Cutting a C₂₄H₁₆ hydrocarbon with five hexagons into fragments: lower bounds in the Hubbard model

The molecule is C₂₄H₁₆, with the SMILES C=Cc1c(-c2ccccc2)c2cccc3ccc4cccc1c4c32. Its 24 carbons, numbered in that order, have one π orbital each, and the 28 bonds are 1–2–…–10, 11–12–…–24, 3–22, 4–11, 5–10, 11–24, 15–24 and 18–23. The Hamiltonian is H = −t Σ hᵢⱼ + U Σ nᵢ↑nᵢ↓, where hᵢⱼ = Σσ (c†ᵢσ cⱼσ + h.c.) hops along a bond. Here t = 1 and U = 4, so energies are in units of t.

We bound E₀, the lowest energy of this finite lattice model with 24 π electrons, using interacting pieces of at most six atoms.

Bounds are rounded outwards (lower ones down, upper ones up, after a tiny safety margin that can shift even round values), unless marked “about”. Gaps and percentages come from the printed numbers.

From above, the best determinant found, which breaks spin symmetry with |n↑ − n↓| up to 0.87, gives −12.892 and a matrix-product state of bond dimension 300 gives E₀ ≤ −15.730, with a hopping energy of −27.0. For a lower bound, put xᵢ = nᵢ − 1 and qᵢ = xᵢ²/2. Since Σxᵢ = 0, the on-site terms equal 4Σqᵢ. If H is cut into pieces, E₀ is at least the sum of their lowest eigenvalues, each taken over all electron numbers N and spins S (Anderson's bound).

Start with the bonds. Each term is shared equally among those of the 28 pieces that contain it. Like pieces share a row.

piece | how many | N, S | energy ≥
−h₁₂ + 4q₁ + 2q₂ | 1 | 2, 0 | −1.0001
−h₂₃ + 2q₂ + (4/3)q₃ | 9 | 2, 0 | −1.3334
−h₃₄ + (4/3)(q₃ + q₄) | 9 | 2, 0 | −1.4416
−h₆₇ + 2(q₆ + q₇) | 9 | 2, 0 | −1.2361

So E₀ ≥ −1.0001 − 9×1.3334 − 9×1.4416 − 9×1.2361 = −37.1000. The pieces' ground states disagree: ⟨q₂⟩ is 0.100 in {1, 2} but 0.154 in {2, 3} (the symmetry-averaged trial state has 0.099). Moving a little of a term to the piece where it contributes the higher energy raises the sum.

The next table tunes the shares, then adds a free-electron piece that spans the whole graph (its minimum is −Σ|one-electron levels|), and then lets overlapping pieces trade terms Sᵢ·Sⱼ, xᵢxⱼ and longer hops that cancel in the sum. A piece that lies inside a larger one is dropped. A linking piece is a bond that those rings miss, with its neighbours if that makes at most six.

pieces | how many | atoms in each | equal | tuned | free piece | trades | gap/hopping energy | seconds
bonds | 28 | 2 | −37.10 | −36.93 | −27.63 | −27.63 | 44% | 5.6
stars (an atom and its neighbours) | 23 | 3–4 | −21.97 | −19.19 | −19.19 | −18.98 | 12% | 8.6
connected triples | 41 | 3 | −24.46 | −22.26 | −21.53 | −21.49 | 21% | 21
hexagons with linking pieces | 7 | 5–6 | −19.64 | −18.91 | −18.81 | −18.64 | 11% | 26
connected sets of four | 72 | 4 | −24.39 | −18.68 | −18.68 | −18.14 | 8.9% | 140
bonds with all their neighbours | 27 | 4–6 | −21.62 | −18.20 | −18.20 | −17.54 | 6.7% | 120

For the bonds with all their neighbours, the three steps remove 58%, 0% and 11% of the equal shares' gap. The connected sets of four end above the hexagons with linking pieces, although the latter have up to six atoms. Without the free piece, the tuned bonds do worse than simply dropping U, which gives about −33.37.

Here is a whole certificate on the hexagons with linking pieces, with the shares from the column “tuned” rounded. A piece's slack is its mean in the trial state less its bound.

piece | copies | N, S | energy ≥ | slack
−(h₁₂ + h₂₃) − 0.5h₃₄ − 0.7h₃,₂₂ + 4(q₁ + q₂ + q₃) − 0.1q₄ + 0.5q₂₂ | 1 | 4, 0 or 6, 0 | −2.087 | 0.276
−0.5(h₃₄ + h₅₆ + h₅,₁₀) − h₄₅ − 0.8h₄,₁₁ − 0.1q₃ + 4.2q₄ + 3.7q₅ + 0.3(q₆ + q₁₀) + 0.7q₁₁ | 1 | 5, 1/2 or 7, 1/2 | −2.122 | 0.470
−0.3h₃,₂₂ − 0.2h₄,₁₁ − 0.5h₁₁,₂₄ − 0.6h₂₂,₂₃ − 0.7h₂₃,₂₄ + 0.1q₃ − 0.1q₄ + 1.2q₁₁ + 1.5q₂₂ + 2.1(q₂₃ + q₂₄) | 1 | 6, 0 | −1.717 | 0.679
−0.5(h₅₆ + h₅,₁₀) − (h₆₇ + h₇₈ + h₈₉ + h₉,₁₀) + 0.3q₅ + 3.7(q₆ + q₁₀) + 4(q₇ + q₈ + q₉) | 1 | 6, 0 | −3.123 | 0.092
−(h₁₁,₁₂ + h₁₂,₁₃ + h₁₃,₁₄ + h₁₄,₁₅) − 0.5(h₁₁,₂₄ + h₁₅,₂₄) + 2.1q₁₁ + 4(q₁₂ + q₁₃ + q₁₄) + 1.9q₁₅ + 0.9q₂₄ | 1 | 6, 0 | −3.474 | 0.486
−(h₁₅,₁₆ + h₁₆,₁₇ + h₁₇,₁₈) − 0.5h₁₅,₂₄ − 0.6h₁₈,₂₃ − 0.3h₂₃,₂₄ + 2.1(q₁₅ + q₁₈) + 4(q₁₆ + q₁₇) + 1.2q₂₃ + q₂₄ | 1 | 6, 0 | −3.110 | 0.756
−(h₁₈,₁₉ + h₁₉,₂₀ + h₂₀,₂₁ + h₂₁,₂₂) − 0.4(h₁₈,₂₃ + h₂₂,₂₃) + 1.9q₁₈ + 4(q₁₉ + q₂₀ + q₂₁) + 2q₂₂ + 0.7q₂₃ | 1 | 6, 0 | −3.296 | 0.438

So E₀ ≥ −2.087 − 2.122 − 1.717 − 3.123 − 3.474 − 3.110 − 3.296 = −18.929. The slacks add up to 3.197, which is this certificate's gap up to rounding, and 24% of that lies in the piece on {15, 16, 17, 18, 23, 24}. The best entry in the table of all the cuts gives −17.54 ≤ E₀ ≤ −15.730.